A particle in a wavy disc with the harmonics 2, 4 and 6

A hard wall follows (1.25ρ cos t, ρ sin t), with ρ = 1 + 0.1 cos 2t + 0.05 cos 4t − 0.05 cos 6t. Bound the lowest eigenvalue λ of the continuum −∇² inside.

Bounds, including those on the sums u and v, are rounded outwards (lower ones down, upper ones up). Percentages come from the printed bounds.

The area is 1.259375π, so Faber–Krahn gives λ ≥ 4.592. In polar coordinates, these two sums solve −∇²ψ = k²ψ exactly, for k = 2.2 and 2.33:

u = J₀(2.2r) + 0.53 J₂(2.2r) cos 2θ + 1.7 J₄(2.2r) cos 4θ − 18 J₆(2.2r) cos 6θ
v = J₀(2.33r) + 0.42 J₂(2.33r) cos 2θ + 1.6 J₄(2.33r) cos 4θ − 12 J₆(2.33r) cos 6θ

Along the part of the wall that symmetry doesn't repeat, with each term rounded to three decimals and left out if that gives zero:

t | r, θ | u on the wall | v on the wall
0° | 1.375, 0.0° | −0.268 + 0.258 + 0.230 − 0.214 = 0.006 | −0.321 + 0.203 + 0.256 − 0.193 = −0.055
7.5° | 1.376, 6.0° | −0.269 + 0.252 + 0.211 − 0.174 = 0.020 | −0.322 + 0.199 + 0.235 − 0.157 = −0.045
15° | 1.373, 12.1° | −0.267 + 0.235 + 0.152 − 0.064 = 0.056 | −0.320 + 0.185 + 0.169 − 0.057 = −0.023
22.5° | 1.346, 18.3° | −0.246 + 0.206 + 0.062 + 0.065 = 0.087 | −0.302 + 0.164 + 0.069 + 0.059 = −0.010
30° | 1.282, 24.8° | −0.193 + 0.165 − 0.030 + 0.126 = 0.068 | −0.256 + 0.132 − 0.033 + 0.114 = −0.043
37.5° | 1.185, 31.5° | −0.100 + 0.110 − 0.085 + 0.094 = 0.019 | −0.168 + 0.090 − 0.096 + 0.086 = −0.088
45° | 1.075, 38.7° | 0.020 + 0.049 − 0.094 + 0.034 = 0.009 | −0.051 + 0.041 − 0.107 + 0.032 = −0.085
52.5° | 0.984, 46.2° | 0.130 − 0.009 − 0.076 − 0.004 = 0.041 | 0.059 − 0.007 − 0.088 − 0.004 = −0.040
60° | 0.935, 54.2° | 0.192 − 0.061 − 0.051 − 0.021 = 0.059 | 0.123 − 0.052 − 0.059 − 0.019 = −0.007
67.5° | 0.930, 62.6° | 0.197 − 0.111 − 0.021 − 0.024 = 0.041 | 0.129 − 0.094 − 0.024 − 0.022 = −0.011
75° | 0.956, 71.5° | 0.165 − 0.159 + 0.019 − 0.010 = 0.015 | 0.095 − 0.134 + 0.022 − 0.010 = −0.027
82.5° | 0.987, 80.7° | 0.127 − 0.195 + 0.061 + 0.019 = 0.012 | 0.056 − 0.165 + 0.071 + 0.018 = −0.020
90° | 1.000, 90.0° | 0.110 − 0.209 + 0.081 + 0.037 = 0.019 | 0.039 − 0.176 + 0.093 + 0.034 = −0.010

A fine grid with a bound on the second derivative proves u ≥ 0.0050 and v ≤ −0.0045 on the whole wall. As v(0) = 1, a nodal domain of v lies inside, so λ ≤ 2.33² = 5.4289. If u were negative somewhere inside, that nodal domain would have the level 2.2², and so by Faber–Krahn an area of at least 1.194π. For r ≤ 0.3, |Jₘ(x)| ≤ (x/2)ᵐ/m! gives u ≥ J₀(0.66) − 0.030 > 0. The remaining area 1.169375π is too small. So u is positive, and by Barta λ ≥ 2.2² = 4.84. Linear programs for the coefficients, which must leave a margin for the gaps in the grid, give:

highest order | lower | upper | gap/upper | time
0 | 3.05 | 6.74 | 55% | 0.2 s
2 | 4.32 | 5.86 | 26% | 0.2 s
4 | 4.46 | 5.76 | 23% | 0.2 s
8 | 4.99 | 5.26 | 5.1% | 0.3 s
14 | 5.076 | 5.167 | 1.8% | 0.7 s
22 | 5.098 | 5.145 | 0.91% | 1.1 s
34 | 5.100 | 5.142 | 0.82% | 1.8 s

The best lower bound, 5.100, beats Faber–Krahn by 11%.